How low can the lattice energy of rigid-ion SrZrO₃ be, over all crystal structures?

Ions are modelled as classical hard spheres with central point charges: Sr²⁺ of radius 1.2 Å, Zr⁴⁺ of radius 0.75 Å and O²⁻ of radius 1.4 Å. Two ions that don't overlap have the energy Z_i Z_j/r, with r in Å, so the unit is e²/(4πε₀ Å), about 14.4 eV. The radii only define a model, which needn't reproduce a real compound. Bound E₀, the infimum of the Ewald energy per formula unit over all periodic arrangements with the composition SrZrO₃, at any density and with any cell.

Bounds are rounded outwards (lower ones down, upper ones up), and the separate crystals' energies up. Gaps come from the printed bounds, as does the final percentage saved, which is rounded up.

Onsager spreads each charge over its ion's surface. By Newton's theorem no pair energy changes, and the total with the self-energies Z²/(2R) is a nonnegative field energy. So E₀ ≥ −(4/1.2 + 16/0.75 + 12/1.4)/2 ≈ −(3.3333 + 21.3333 + 8.5714)/2 ≥ −16.62. Shells of like sign may overlap, since that only lowers their repulsion. So the cations' shells can grow by δ if the anions' shrink by δ. The best δ solves 4/(1.2 + δ)² + 16/(0.75 + δ)² = 12/(1.4 − δ)², and δ = 0.44 gives E₀ ≥ −(4/1.64 + 16/1.19 + 12/0.96)/2 ≈ −(2.439 + 13.4454 + 12.5)/2 ≥ −14.20.

The contact distances are Sr–Sr 2.4, Sr–Zr 1.95, Sr–O 2.6, Zr–Zr 1.5, Zr–O 2.15, O–O 2.8, and the radius ratios are 0.86 and 0.54. Each structure type (or its antitype) below has its free parameters tuned within a range and is shrunk until ions touch. Only the nearest shells are listed.
type | O around Sr | O around Zr | touching, to 0.5% | volume (Å³) | E, at most
tilted perovskite (c/a = 2.32) | 3 at 2.60, 6 at 2.96 | 6 at 2.15, 6 at 4.38 | Sr–O, Zr–O | 74.7 | −11.632
ilmenite (c/a = 3.14) | 6 at 2.60–2.62, 3 at 3.82 | 6 at 2.15, 3 at 3.98 | Sr–O, Zr–O, O–O | 81.8 | −11.561
cubic perovskite | 12 at 3.04, 24 at 5.27 | 6 at 2.15, 24 at 4.81 | Zr–O | 79.5 | −11.513
BaNiO₃ (c/a = 0.95) | 6 at 2.98, 6 at 3.36 | 6 at 2.15, 6 at 4.54 | Zr–O, O–O | 86.8 | −10.999
The first is R-3c (hexagonal axes) with a = 6.061 and c/a = 2.324, Sr at (0, 0, 1/4), Zr at (0, 0, 0), O at (0.429, 0, 1/4). Separate crystals, SrO (CsCl type, −2.7118) + ZrO₂ (rutile type, −8.9273), give −11.639, which is lower.
The tilted perovskite type lies 2.568 above the better smearing bound. No shells overlap in it, so all of that is field energy.

More generally, replace each pair energy by a smooth h_ij(r) that is no larger beyond contact. If the matrix of Fourier transforms ĥ_ij(k) is positive semidefinite, the sum of h over all pairs and self-pairs is a sum of squares over k, so E₀ ≥ −[h_SrSr(0) + h_ZrZr(0) + 3h_OO(0)]/2. A semidefinite program takes h_ij as a Gaussian-smoothed pair energy plus a polynomial in r² times a Gaussian, and interval arithmetic verifies it. Its dual is the relaxed optimum, a set of neighbour shells (uncertified, and counted only above 0.02 neighbours) that no crystal need have. Gaps are relative to the best lattice energy found.
method | O touching Sr | O touching Zr | h_SrSr(0), h_ZrZr(0), h_OO(0) | lower bound | gap | seconds (per Gaussian width)
ionic radii | – | – | 3.333, 21.333, 2.857 | −16.62 | 43% | –
shifted radii | – | – | 2.439, 13.445, 4.167 | −14.20 | 22% | –
degree 3 | 5.25 | 11.6 | 2.140, 11.197, 4.169 | −12.93 | 11% | 0.4
degree 7 | 4.1 | 9.88 | 2.004, 10.417, 4.164 | −12.457 | 7.0% | 0.7
degree 15 | 4.29 | 9.67 | 2.0092, 10.4461, 4.1310 | −12.425 | 6.8% | 1.3
degree 23 | 4.29 | 9.66 | 2.008, 10.437, 4.134 | −12.424 | 6.7% | 2.0
So −12.424 ≤ E₀ ≤ −11.639.

nearest shells | relaxed optimum | tilted perovskite type
Sr around Sr | 13.9 at 6.36 | 6 at 4.21, 6 at 5.86
Zr around Sr | 5.2 at 3.76, 3.38 at 5.87 | 2 at 3.52, 6 at 3.69
O around Sr | 4.29 at 2.60, 4.73 at 4.19 | 3 at 2.60, 6 at 2.96
Zr around Zr | 11.3 at 3.30, 19.5 at 5.36 | 6 at 4.21, 6 at 5.86
O around Zr | 9.66 at 2.15, 12 at 3.68 | 6 at 2.15, 6 at 4.38
O around O | 11.3 at 2.80, 13.6 at 4.27 | 4 at 2.96, 4 at 3.12
Without the hard cores between like charges, the bound falls to −12.69, and the optimum has O–O pairs at 2.55.

So forming SrZrO₃ from the separate crystals above can save at most 6.8% of their lattice energy.